Proving Temple's hypothesis for ¹A′, ³A′ and ³A″ in He₂H³⁺ (triangle with sides R and 3R/2 at 90°, R = 1.25 bohr)

Two electrons move in the continuum around fixed nuclei: He(1) is a distance R from H and He(2) is 3R/2 from it, at an angle of 90°, where R = 1.25. In atomic units Ĥ = h₁ + h₂ + 1/r₁₂, with h = −∇²/2 − 2/r_He(1) − 1/r_H − 2/r_He(2). Energies omit the nuclear repulsion, 2/1.25 + 2/1.875 + 4/2.253 ≈ 4.442. The point group is Cs, with He(1) at (1.06, 0, 0), H at (0.18, −0.88, 0) and He(2) at (−1.15, 0.44, 0). In each of the sectors ¹A′ (totally symmetric), ³A′ and ³A″ (transforming like z), the levels are E₀ ≤ E₁ ≤ …, with each multiplet counted once. How much repulsion must a bound on E₁ keep for Temple's inequality to bound E₀?

Bounds are rounded outwards (lower ones and ρ down, upper ones up). Gaps and widths come from the printed numbers, and the gaps are rounded up.

For a normalized ψ of K symmetrized correlated Gaussians, λ = ⟨Ĥ⟩ is an upper bound and r = (Ĥ − λ)ψ is the residual. If λ < ρ ≤ E₁, then (Ĥ − E₀)(Ĥ − ρ) ≥ 0, which gives Temple's E₀ ≥ λ − ‖r‖²/(ρ − λ). Even with half its kinetic energy, h is certified to stay above −6.3. So with T the electrons' kinetic energy and any s > 0, Ĥ + c ≥ (T + s)/2 for c = 12.6 + s/2. Dividing the product by Ĥ + c discounts the residual's short wavelengths, and gives the weighted bound E₀ ≥ λ − μ(ρ + c)/(ρ − λ) for a certified μ ≥ 2⟨r|(T + s)⁻¹|r⟩. Both norms are rounded up far enough to cover the rounding of λ.

The states of h below −0.97 are counted by the eigenvalues above 1 of its Birman–Schwinger kernel. Expanding that in 1518 Sturmians, with a bound on the rest, shows that eigenvalue number 14 is at most 0.979, so there are only 13: 9×a′ + 4×a″. Gaussian orbitals |i⟩ approximate those, and 9×a′ + 3×a″ more, marked °, allow for correlation. Bounds on their residuals prove h ≥ Σ eᵢ|i⟩⟨i| − 0.97(1 − P), where P projects on all 25. These are the main ones used below, with their radius about the centre of charge, their mean inverse distance from each kind of centre (which shows where they sit) and their e:

orbital | √⟨r²⟩ | ⟨1/r_He(1)⟩ | ⟨1/r_H⟩ | ⟨1/r_He(2)⟩ | e
1a′ | 1.20 | 1.64 | 0.93 | 0.70 | −3.833
2a′ | 1.42 | 0.81 | 0.60 | 1.77 | −3.367
3a′ | 1.53 | 0.85 | 1.23 | 0.59 | −2.297
1a″ | 1.83 | 0.62 | 0.62 | 0.54 | −1.905
4a′ | 1.9 | 0.73 | 0.57 | 0.70 | −1.753
5a′ | 2.6 | 0.57 | 0.47 | 0.43 | −1.540
2a″ | 2.4 | 0.50 | 0.46 | 0.54 | −1.355
7a′ | 3.0 | 0.43 | 0.37 | 0.53 | −1.309
3a″ | 2.7 | 0.41 | 0.45 | 0.39 | −1.163
9a′ | 3.4 | 0.39 | 0.47 | 0.33 | −1.083
4a″ | 3.7 | 0.35 | 0.35 | 0.32 | −0.998
16a′° | 2.6 | 0.76 | 0.48 | 1.14 | −0.473
7a″° | 2.8 | 0.64 | 0.61 | 0.55 | −0.353
17a′° | 2.7 | 0.86 | 1.19 | 0.51 | −0.329

Without repulsion a configuration has its bare energy, the sum of its e. A state with an electron outside P is only known to lie above −3.833 − 0.97 = −4.803, a ceiling on every bound from these orbitals. Bazley's projection restores part of the repulsion: by Cauchy–Schwarz, 1/r₁₂ is at least the operator that is (Q r₁₂ Q)⁻¹ on a set Q of configurations and 0 elsewhere, so that replacement lowers every level. A bound is set either by an eigenvalue of the matrix inside Q or by something left outside. Q starts from the lowest two configurations. Each later step adds the lowest one outside if that holds the bound down, and otherwise the one that gains most at that step. The first few give a certificate: with their bare energies D on a diagonal and a rounded matrix M ≥ Q r₁₂ Q, completing squares in D + M⁻¹ − x leaves as many negative ones as there are eigenvalues below x. That is done with the exact M⁻¹ and shown rounded, without terms under 0.0005, and rounding M and x can leave it a little below the table's row for the same configurations. The conclusions use each table's last row, and not these short certificates. Each table also shows how far below λ the two bounds on E₀ fall with that ρ, rounded up.

¹A′ has 18·19/2 (a′⊗a′) + 7·8/2 (a″⊗a″) = 199 configurations. With K = 256 (54 s), λ = −6.874514, ‖r‖² = 0.140, s = 2, c = 13.6 and μ = 1.46×10⁻⁵.

added to Q | its bare energy | ρ set by | ρ | ρ − λ | Temple gap | weighted gap
nothing |  | 1a′ 2a′ | −7.200 | −0.325486 | no bound | no bound
(1a′)² | −3.833 − 3.833 = −7.666 | Q's matrix | −6.931 | −0.056486 | no bound | no bound
1a′ 2a′ | −3.833 − 3.367 = −7.200 | (2a′)² | −6.734 | 0.140514 | 0.997 | 0.000714
(2a′)² | −3.367 − 3.367 = −6.734 | Q's matrix | −6.441 | 0.433514 | 0.323 | 0.000242
1a′ 7a′ | −3.833 − 1.309 = −5.142 | Q's matrix | −6.432 | 0.442514 | 0.317 | 0.000237
1a′ 16a′° | −3.833 − 0.473 = −4.306 | Q's matrix | −6.422 | 0.452514 | 0.310 | 0.000232
1a′ 4a′ | −3.833 − 1.753 = −5.586 | Q's matrix | −6.415 | 0.459514 | 0.305 | 0.000229
all 199 |  | Q's matrix | −6.332 | 0.542514 | 0.259 | 0.000196

In this order it takes two configurations to lift ρ above λ. For the first three, with x = −6.443:

rows of M | rows of M⁻¹, to four decimals | diagonal of D + M⁻¹ − x
1.361  −0.363  0.342 | 0.8116  0.1517  −0.1448 | −0.4114
−0.363  1.544  −0.417 | 0.1517  0.7294  0.1704 | −0.0276
0.342  −0.417  1.480 | −0.1448  0.1704  0.7572 | 0.4662

The quadratic form is about 0.466(v₃ − 0.311v₁ + 0.366v₂)² − 0.456(v₁ − 0.448v₂)² + 0.0018v₂². Outside Q nothing is below 1a′ 3a′ at −6.130, so E₁ ≥ −6.443, against the table's −6.441.

³A′ has 18·17/2 (a′⊗a′) + 7·6/2 (a″⊗a″) = 174 configurations. With K = 256 (55 s), λ = −6.7104377, ‖r‖² = 0.123, s = 2, c = 13.6 and μ = 5.87×10⁻⁶.

added to Q | its bare energy | ρ set by | ρ | ρ − λ | Temple gap | weighted gap
nothing |  | 1a′ 3a′ | −6.130 | 0.5804377 | 0.212 | 0.0000756
1a′ 2a′ | −3.833 − 3.367 = −7.200 | 1a′ 3a′ | −6.130 | 0.5804377 | 0.212 | 0.0000756
1a′ 3a′ | −3.833 − 2.297 = −6.130 | 2a′ 3a′ | −5.664 | 1.0464377 | 0.118 | 0.0000446
2a′ 3a′ | −3.367 − 2.297 = −5.664 | Q's matrix | −5.600 | 1.1104377 | 0.111 | 0.0000423
3a′ 5a′ | −2.297 − 1.540 = −3.837 | Q's matrix | −5.594 | 1.1164377 | 0.111 | 0.0000421
1a′ 9a′ | −3.833 − 1.083 = −4.916 | Q's matrix | −5.588 | 1.1224377 | 0.110 | 0.0000420
1a′ 17a′° | −3.833 − 0.329 = −4.162 | 1a′ 4a′ | −5.586 | 1.1244377 | 0.110 | 0.0000419
all 174 |  | Q's matrix | −5.555 | 1.1554377 | 0.107 | 0.0000409

Dropping the repulsion already gives ρ > λ. For the first three, with x = −5.601:

rows of M | rows of M⁻¹, to four decimals | diagonal of D + M⁻¹ − x
2.228  −0.065  −0.170 | 0.4521  0.0176  0.0367 | −1.1469
−0.065  1.887  −0.106 | 0.0176  0.5321  0.0277 | 0.0031
−0.170  −0.106  2.145 | 0.0367  0.0277  0.4705 | 0.4075

The quadratic form is about −1.147(v₁ − 0.015v₂ − 0.032v₃)² + 0.409(v₃ + 0.069v₂)² + 0.0014v₂². Outside Q nothing is below 1a′ 4a′ at −5.586, so E₁ ≥ −5.601, against the table's −5.600.

³A″ has 18·7 (a′⊗a″) = 126 configurations. With K = 256 (80 s), λ = −5.21552, ‖r‖² = 0.0854, s = 2, c = 13.6 and μ = 4.67×10⁻⁵.

added to Q | its bare energy | ρ set by | ρ | ρ − λ | Temple gap | weighted gap
nothing |  | 2a′ 1a″ | −5.272 | −0.05648 | no bound | no bound
1a′ 1a″ | −3.833 − 1.905 = −5.738 | Q's matrix | −5.264 | −0.04848 | no bound | no bound
2a′ 1a″ | −3.367 − 1.905 = −5.272 | 1a′ 2a″ | −5.188 | 0.02752 | 3.11 | 0.01428
1a′ 2a″ | −3.833 − 1.355 = −5.188 | 1a′ 3a″ | −4.996 | 0.21952 | 0.390 | 0.00184
1a′ 3a″ | −3.833 − 1.163 = −4.996 | Q's matrix | −4.848 | 0.36752 | 0.233 | 0.00112
2a′ 4a″ | −3.367 − 0.998 = −4.365 | Q's matrix | −4.842 | 0.37352 | 0.229 | 0.00110
2a′ 7a″° | −3.367 − 0.353 = −3.720 | Q's matrix | −4.839 | 0.37652 | 0.227 | 0.00109
all 126 |  | Q's matrix | −4.825 | 0.39052 | 0.219 | 0.00105

In this order it takes two configurations to lift ρ above λ. For the first three, with x = −4.849:

rows of M | rows of M⁻¹, to four decimals | diagonal of D + M⁻¹ − x
2.11  −0.07  −0.21 | 0.4787  0.0193  0.0410 | −0.4103
−0.07  2.22  −0.23 | 0.0193  0.4555  0.0425 | 0.0325
−0.21  −0.23  2.56 | 0.0410  0.0425  0.3978 | 0.0588

The quadratic form is about −0.410(v₁ − 0.047v₂ − 0.100v₃)² + 0.0629(v₃ + 0.706v₂)² + 0.0020v₂². Outside Q nothing is below 1a′ 3a″ at −4.996, so E₁ ≥ −4.996.

Below, E₀ is enclosed by λ and the smallest gap. Separate Ritz calculations bound E₁ from above. The width of E₀'s enclosure is given relative to the ionization energy (the ion's ground energy, from a separate trial function, less this level's upper bound: −3.830 + 6.874 = 3.044 for ¹A′, −3.830 + 6.710 = 2.880 for ³A′, −3.830 + 5.215 = 1.385 for ³A″).

sector | leading configurations of E₀ → E₁ (uncertified) | E₀ | width | E₁ | E₁ − E₀
¹A′ | (1a′)² (73%) → 1a′ 2a′ (67%) | [−6.874710, −6.874514] | 0.0064% | [−6.332, −6.262] | [0.542, 0.613]
³A′ | 1a′ 2a′ (over 99%) → 1a′ 3a′ (97%) | [−6.7104786, −6.7104377] | 0.0014% | [−5.555, −5.541] | [1.155, 1.170]
³A″ | 1a′ 1a″ (96%) → 2a′ 1a″ (65%) | [−5.21657, −5.21552] | 0.076% | [−4.825, −4.806] | [0.390, 0.411]

The second Ritz value of ψ's Gaussians, −5.509 in ³A′ and −4.790 in ³A″, is above E₁ and would be a false ρ. The lowest triplet is ³A′, as the same methods give ³A″ ≥ −5.21657.